Rydberg blockade on a king's graph with vacancies (10 atoms), at detuning Δ = 4

10 atoms sit on a square grid of spacing 1 (dots are empty):
  1  2  .  3
  .  4  5  6
  .  .  7  .
  .  8  9 10
A radius of 1.6 blockades 16 pairs: 1–2, 1–4, 2–4, 2–5, 3–5, 3–6, 4–5, 4–7, 5–6, 5–7, 6–7, 7–8, 7–9, 7–10, 8–9, 9–10. No such pair may be doubly excited. In units of half the Rabi frequency, H = −Σ σˣᵢ − Δk on the allowed configurations, where k counts excited atoms and Δ = 4. Bound the lowest energy E₀.

Bounds, including those on Hψ/ψ, ⟨k⟩ and the cliques' levels, are rounded outwards (lower ones down, upper ones up). Widths come from the printed bounds.

Keeping the blockade only inside the cliques {1,2,4}, {3,5,6}, {7,9,10}, {8} enlarges the space, which can only lower the energy. Each clique is then a superatom whose drive grows as √size, with lowest level −(4 + √(16 + 4×3))/2 > −4.646 and −(4 + √(16 + 4×1))/2 > −4.237, so E₀ ≥ −3×4.646 − 4.237 = −18.175.

Off-diagonal elements are ≤ 0, so E₀ ≥ min Hψ/ψ for any ψ > 0 (Barta). The N(k) configurations with k excitations leave at most F(k) atoms free to be excited. Take ψ = 1.55ᵏ. Then Hψ/ψ (last column) is lowest for an excited set that leaves the most free:
k | N | such a set | its free atoms | F | −k/1.55 − 4k − 1.55F ≥
0 | 1 | {} | {1…10} | 10 | −15.5
1 | 10 | {1} | {3,5…10} | 7 | −15.5
2 | 29 | {8,10} | {1…6} | 6 | −18.6
3 | 29 | {1,8,10} | {3,5,6} | 3 | −18.59
4 | 7 | {1,3,8,10} | {} | 0 | −18.59
So this ψ gives E₀ ≥ −18.60. From above, ψ = 3.9ᵏ weights the rows by N×15.21ᵏ ≈ 1, 152, 6709, 102,044, 374,641. The unrounded weights give ⟨k⟩ ≥ 3.760, so E₀ ≤ −(4 + 2/3.9)⟨k⟩ ≤ −16.96.

Now let ψ be any function of k. Barta gives E₀ ≥ −18.57 if every ratio r(k) = ψ(k+1)/ψ(k) has F(k)r(k) ≤ 18.57 − 4k − k/r(k−1). Rounding each down:
  r(0) = 18.57/10 → 1.857
  r(1) = (18.57 − 4 − 1/1.857)/7 → 2.004
  r(2) = (18.57 − 8 − 2/2.004)/6 → 1.595
  r(3) = (18.57 − 12 − 3/1.595)/3 → 1.563
and finally 18.57 − 16 − 4/1.563 ≈ 0.011 ≥ 0. This is a tridiagonal eigenproblem with squared off-diagonals (k+1)F(k) = 10, 14, 18, 12. Rayleigh's upper bound replaces F(k) by its mean (k+1)N(k+1)/N(k), giving 10, 2²×29/10 ≈ 11.6, 3²×29/29 ≈ 9.00, 4²×7/29 ≈ 3.86.

Or each excited atom brings its own factor:
atoms | neighbours | factor | true occupation ≈
1 | 1: {2,4} | 1.55 | 0.42
3 | 3: {5,6} | 1.55 | 0.41
8, 10 | 8: {7,9} | 4.03 | 0.95
2 | 2: {1,4,5} | 1.55 | 0.23
6 | 6: {3,5,7} | 1.55 | 0.41
9 | 9: {7,8,10} | 0.22 | 0.0002
4 | 4: {1,2,5,7} | 1.55 | 0.23
5 | 5: {2,3,4,6,7} | 1.55 | 0.07
7 | 7: {4,5,6,8,9,10} | 0.22 | <0.0001
Of the 76 configurations, none is worse than the first of these three:
  {9} excited, {1…6} free: −4 − 1/0.22 − 6×1.55 ≥ −17.846
  {6,9} excited, {1,2,4} free: −8 − 1/1.55 − 1/0.22 − 3×1.55 ≥ −17.841
  {3,9} excited, {1,2,4} free: −8 − 1/1.55 − 1/0.22 − 3×1.55 ≥ −17.841
So E₀ ≥ −17.846, against −18.60 with one factor.

Barta's and Rayleigh's bounds, each optimized separately, with parameters counted after symmetry and widths relative to the 1.6202 that driving provably gains below −16:
  ψ(k), from the two tridiagonal eigenvalues (4 parameters): [−18.5634, −16.9956], 96.8%
  a factor per excited atom (9 parameters): [−17.7883, −17.6026], 11%
  × a function of k (12 parameters): [−17.7761, −17.6028], 11%
  × a factor per free atom (18 parameters): [−17.6375, −17.6194], 1.1%
  × pair factors at distance 2 in the blockade graph (29 parameters): [−17.6373, −17.6194], 1.1%
  eigenvector (all 76 configurations): [−17.6203, −17.6202]

Eigenvectors also give E₀ ≥ −16.7071 at Δ = 3.75 and −18.5413 at 4.25. By concavity in Δ, the ground state's ⟨k⟩ lies between 4(17.6202 − 16.7071) = 3.6524 and 4(18.5413 − 17.6202) = 3.6844. So a measurement finds one of the 7 maximum independent sets with probability ≥ ⟨k⟩ − 3 ≥ 0.6524 (numerically 0.71).